Quantum free energy of scalar vibrations on the bilayer triangular lattice with two types of bond at T = 1/2

The infinite bilayer triangular lattice has sites A and B in each cell (r₁,r₂). With a bare letter meaning cell 0, the bonds of type 1 are the translates of A–A(1,0), A–A(0,1), A–A(1,−1), B–B(1,0), B–B(0,1) and B–B(1,−1); those of type 2 are the translates of A–B. Each site has one displacement u, with mass 4 on A and 1 on B. Bonds have energy ½κ(u − u′)², with κ = 3 on type 1 and 1 on type 2. With ħ and Boltzmann's constant 1, bound W, the excess of the quantum over the classical free energy per mode.

Bounds are rounded outwards (lower ones down, upper ones up), and the gaps between them come from the printed numbers.

W is the mean of g = T ln(sinh y/y), y = √x, over the eigenvalues x = ω² of D, the matrix of force constants with each row divided by the mass of its site. As a sum of T ln(1 + x/ν²) over Matsubara frequencies ν, g(x) has derivatives of alternating sign. The absolute entries of D map the site weights (1, 2) to (39/4, 75), at most 75/2 times as much, so x ≤ 75/2.

Site A has six springs of 3 to mass 4 and one spring of 1 to mass 1, so Dᵢᵢ = 19/4 and (D²)ᵢᵢ = (19/4)² + 6×9/16 + 1/4 = 419/16.
Site B has six springs of 3 to mass 1 and one spring of 1 to mass 4, so Dᵢᵢ = 19 and (D²)ᵢᵢ = 19² + 6×9 + 1/4 = 1661/4.

For k = 0, 1, …, the moments mₖ = ⟨xᵏ⟩ begin 1, 95/8, 7063/32, 625985/128, 59236879/512, then about 2.81842×10⁶. The means of (75/2 − x)xᵏ begin 205/8, 7187/32, 433465/128, 34660871/512, then about 1.52022×10⁶. These means, and the rules and series below, use the unrounded moments.

A Gauss, Radau or Lobatto rule replaces the spectrum by a few weighted nodes with the same moments up to order K, fixing none, one or both ends of x's range as nodes. The others are the roots of a polynomial that is orthogonal under the weight which vanishes at those ends. The rule integrates a Hermite interpolant of g, whose remainder has one sign, so rules with a node at 0 give lower bounds and the others upper bounds.
K = 1: Lobatto gives (41/60) g(0) + (19/60) g(75/2), so W ≥ 0.572.
   Gauss gives g(95/8), so W ≤ 0.758.
K = 2: Radau gives 0.3611 g(0) + 0.6389 g(7063/380), so W ≥ 0.688.
   Radau gives 0.8918 g(7187/820) + 0.1082 g(75/2) ≈ 0.526 + 0.196, so W ≤ 0.722.
K = 3: Lobatto gives 0.2861 g(0) + 0.66432 g(15.078) + 0.04955 g(75/2) ≈ 0 + 0.60880 + 0.08965, so W ≥ 0.6984.
   Gauss, from the roots of 40808x² − 1161970x + 4791303, gives 0.62789 g(5.0022) + 0.37211 g(23.472) ≈ 0.22824 + 0.47885, so W ≤ 0.7071.
K = 4: Radau, from the roots of 193588x² − 6091775x + 33501081, gives 0.1161 g(0) + 0.5597 g(7.102) + 0.3242 g(24.37) ≈ 0 + 0.2761 + 0.4290, so W ≥ 0.7051.
   Radau, from the roots of x² − 26.8103x + 102.829, gives 0.5962 g(4.638) + 0.39348 g(22.173) + 0.010274 g(75/2) ≈ 0.20263 + 0.48519 + 0.01859, so W ≤ 0.7065.

Gaps are relative to the last row's midpoint, W ≈ 0.706, and K = 9 is skipped.
K | W ≥ | W ≤ | gap/W
5 | 0.70549 | 0.70589 | 0.057%
6 | 0.705722 | 0.705821 | 0.014%
7 | 0.705740 | 0.705769 | 0.0041%
8 | 0.7057561 | 0.7057639 | 0.0011%
10 | 0.70575949 | 0.70576012 | 8.9×10⁻⁵%
These rules and 20 exact moments took 0.06 s. The Wigner–Kirkwood series begins with about 0.98958 − 0.61311 + 0.86252 − 1.5304 ≈ −0.2914, with growing terms from the second on. At K = 8, knowing only x ≤ 75 gives W ≤ 0.7057659, and having no ceiling W ≤ 0.7057684, which multiply the gap by 1.3 and 1.6.

Doubling the mass of every A changes the moments to 1, 171/16, 26991/128, 4935573/1024, 943078815/8192, …, and K = 10 then gives 0.62602794 ≤ W′ ≤ 0.62602867. The reduced isotopic partition-function ratio r per A has ln r = 2(W − W′)/T, so 0.3189232 ≤ ln r ≤ 0.3189288, where Bigeleisen and Mayer's first-order formula gives 0.396.